Which of these steps are valid? Checking proposed lower bounds for the ³P° energy of Zr³²⁺

In Zr³²⁺, N = 8 electrons move around a fixed nucleus of charge Z = 40. In atomic units their nonrelativistic Hamiltonian is H = Σ h_i + Σ 1/r_ij, with h = −½∇² − Z/r and the second sum over the 28 pairs. We bound E, the lowest energy with total spin S = 1, orbital angular momentum L = 1 and odd parity, in the continuum and not just in a basis set. H conserves those and the z components of S and L, so we fix them all. States and levels of H always mean those of this sector. Working is shown rounded, but the final bounds have been verified in interval arithmetic from the exact integrals. Bounds on E are rounded outwards, and other bounds may be too. Some working uses unrounded values, so its last digits may not match, and a number printed as zero may only be small.

Shells and pairs
The levels of h are −Z²/2n², which is −800 for the K shell (1s) and −200 for the L shell (2s and 2p). Call everything orthogonal to them external, or X. There h ≥ −Z²/18 = −88.9. The lowest occupation of the shells is K²L⁶, with a one-electron energy of −(7/4)Z² = −2800. Its only ³P° term comes from the configuration 1s² 2s 2p⁵. Call it Φ. Here are the hydrogenic pair states, with the mean number of pairs that Φ has in each.
pair | number | ⟨r₁₂⟩ | ⟨1/r₁₂⟩
1s² ¹S | 1 | 0.05469 | 25.00
1s2s ¹S | 1/2 | 0.1543 | 9.273
1s2s ³S | 3/2 | 0.1565 | 7.517
1s2p ¹P° | 5/2 | 0.1277 | 10.39
1s2p ³P° | 15/2 | 0.1345 | 9.029
2s² ¹S | 0 | 0.2116 | 6.016
2s2p ¹P° | 1 | 0.1682 | 7.656
2s2p ³P° | 4 | 0.2227 | 5.312
2p² ¹S | 2/3 | 0.1708 | 8.672
2p² ³P | 6 | 0.1805 | 6.562
2p² ¹D | 10/3 | 0.1766 | 7.406
The pairs 2s² ¹S and 2p² ¹S have the same symmetry. The element between them is 0.04719 for r₁₂.

The upper bound
Summed over the pairs, the repulsion is 25.00 + (1/2)·9.273 + (3/2)·7.517 + (5/2)·10.39 + (15/2)·9.029 + 7.656 + 4·5.312 + (2/3)·8.672 + 6·6.562 + (10/3)·7.406 = 233.4, so the hydrogenic state has the energy −2566.6. With Z − q in place of Z in its orbitals, it has −(7/4)(Z² − q²) + 5.834(Z − q). That is least at q = 1.67, and gives E ≤ −2571.4. Hydrogenic orbitals with the separate charges 39.6 for 1s, 38.1 for 2s and 36.7 for 2p, made orthogonal in order of n, give E ≤ −2574.5.

A valid lower bound to start from
Bazley's inequality says that 1/r₁₂ ≥ Π(Π r₁₂ Π)⁻¹Π for any projector Π on pair states. For each pair we may choose Π according to where the other electrons are, since that commutes with everything that acts on the pair. Take Π to project on the KK, KL or LL pair states, whichever makes the number of K electrons 2. The resulting Hamiltonian conserves the occupation of the shells. With two K electrons, each pair within the K and L shells keeps a repulsion of 1/⟨r₁₂⟩. The exception is 2s² ¹S with 2p² ¹S, whose 2 × 2 matrix has to be inverted. That gives them 5.036 and 6.239, with −1.391 between them. All other pairs keep nothing.

Φ keeps a repulsion of 18.29 + (1/2)·6.482 + (3/2)·6.388 + (5/2)·7.830 + (15/2)·7.433 + 5.947 + 4·4.491 + (2/3)·6.239 + 6·5.541 + (10/3)·5.662 = 186.6, which gives an energy of −2613.4. Each other occupation that occurs in the sector has a floor under its energy.
occupation | one-electron energy ≥ | lowest term | repulsion kept | floor
K²L⁵X | −2688.9 | 1s² 2s² 2p³ ⁴S° | 139.9 | −2549.0
K²L⁴X² | −2577.8 | 1s² 2s² 2p² with 1s² 2p⁴ ³P | 104.0 | −2473.8
Of the remaining occupations that symmetry doesn't rule out, K²L³X³ has the lowest floor, −2393.1.
So −2613.4 ≤ E ≤ −2574.5. Here, as exercises, are some proposals for other steps that a proof might take. We set them knowing the answers, and any of them may be wrong on purpose. An operator inequality has to hold in every state, so one test function can refute it, but only an argument can confirm it.

Proposal 1
Use the screened 2p orbitals of charge 36.7, with projector p, in place of the hydrogenic ones. For l = 1, bound the one-electron operator by h ≥ −200.00p − 140(1 − p).
Check: In the screened orbital itself ⟨h⟩ = −198.64, so no harm shows there. But h couples it to other orbitals. Its squared overlap with the true 2p is [4·36.7·40/76.7²]⁵ = 0.99078. In the true orbital the left side is −200.00, and the right side is −200.00·0.99078 − 140·0.00922 = −199.45. So the step is false. To find a valid coefficient, note that h + 140 has one negative level with l = 1, and that the next level of h is −88.89. So the mean of its inverse in the screened orbital is at most G = −0.99078/60.00 + 0.00922/51.11 = −0.01633. Since that is negative, h + 140 ≥ p/G. Any coefficient of p up to −140 + 1/G = −201.23 is therefore valid.

Proposal 2
Turn a pair term into a one-electron term. If there are n 2p electrons, the number of pairs among them is at least 5n − 15.
Check: There are n(n − 1)/2 pairs. In Φ that is 10, against 10. Completing the square for any real n would need the constant 5.5²/2 = 15.125. But n is a whole number, and 5n − n(n − 1)/2 is then at most 15, which it reaches at n = 5. So the step is valid.

Proposal 3
Carry our bound over to the same term of Kr²⁸⁺ by scaling, which gives −2613.4·(36/40)² = −2116.9.
Check: With lengths in units of 1/Z, H/Z² is a fixed one-electron operator plus 1/Z times the repulsion. So E/Z² can only fall as Z rises, and a lower bound on it carries over to smaller charges only. A trial state for Kr²⁸⁺, with the charges 35.6 for 1s, 34.1 for 2s and 32.7 for 2p, made orthogonal in order of n, has the energy −2065.9. So the step is valid, and leaves a window of 50.9.

Proposal 4
Suppose that an outer electron feels the screening potential 3.5/(r + 0.056). Make its levels exactly solvable, with 3.5/(r + 0.056) ≥ 2.8/r − 0.031/r².
Check: Multiplied by r²(r + 0.056), this says that 0.700r² − 0.126r + 0.00174 ≥ 0. That needs 0.126 to be at most 2√(0.700·0.00174) = 0.0697. So the step is false. At r = 0.0899 the two sides are 24.0 and 27.3.

Proposal 5
Raise the floor under external d electrons. Count the d orbitals χ with radial part r² exp(−11r) along with the K and L shells. Then every d orbital orthogonal to all of these has ⟨h⟩ ≥ −50.
Check: χ has the weight 0.937 in 3d, at −88.9, and 0.055 in 4d, at −50.0. The combination of those two that is orthogonal to χ has ⟨h⟩ = −(0.055·88.9 + 0.937·50.0)/0.992 = −52.1. So the step is false. In the other direction, an orbital orthogonal to χ has a weight of at most 1 − 0.937 in 3d, and the rest is at −50.0 or above. So ⟨h⟩ ≥ −52.5 is valid.

Proposal 6
Use Onsager's inequality, Σ 1/r_ij ≥ Σ (w∗σ)(r_i) − ½∫σ(w∗σ) − Nw(0)/2 for any charge σ, with w(r) = (1 − exp(−r/0.06))/r.
Check: This w is at most 1/r. The argument also needs the w-energy of the electrons minus σ to be nonnegative, so the Fourier transform of w must be nonnegative. Its transform is 4π/k² − 4π/(k² + 1/0.06²). So the step is valid. Its last term costs 8·16.7/2 = 66.7, where the whole repulsion of Φ is 233.

Proposal 7
Give both ψ = 1s2s ³S and the excited pair ψ′ = 1s3s ³S some repulsion, with 1/r₁₂ ≥ 4.98|ψ⟩⟨ψ| + 2.5|ψ′⟩⟨ψ′|.
Check: The mean distances are 0.1565 and 0.3403, whose inverses are 6.39 and 2.94, so each term would be valid alone. But the two states have the same symmetry, and r₁₂ has an element of size 0.0444 between them. The sum is valid exactly if the 2 × 2 matrix of r₁₂ is at most diag(1/4.98, 1/2.5). The diagonal margins are 0.0443 and 0.0597, and their geometric mean, 0.0514, has to be at least that element. So the step is valid. The second coefficient could go up to 2.59.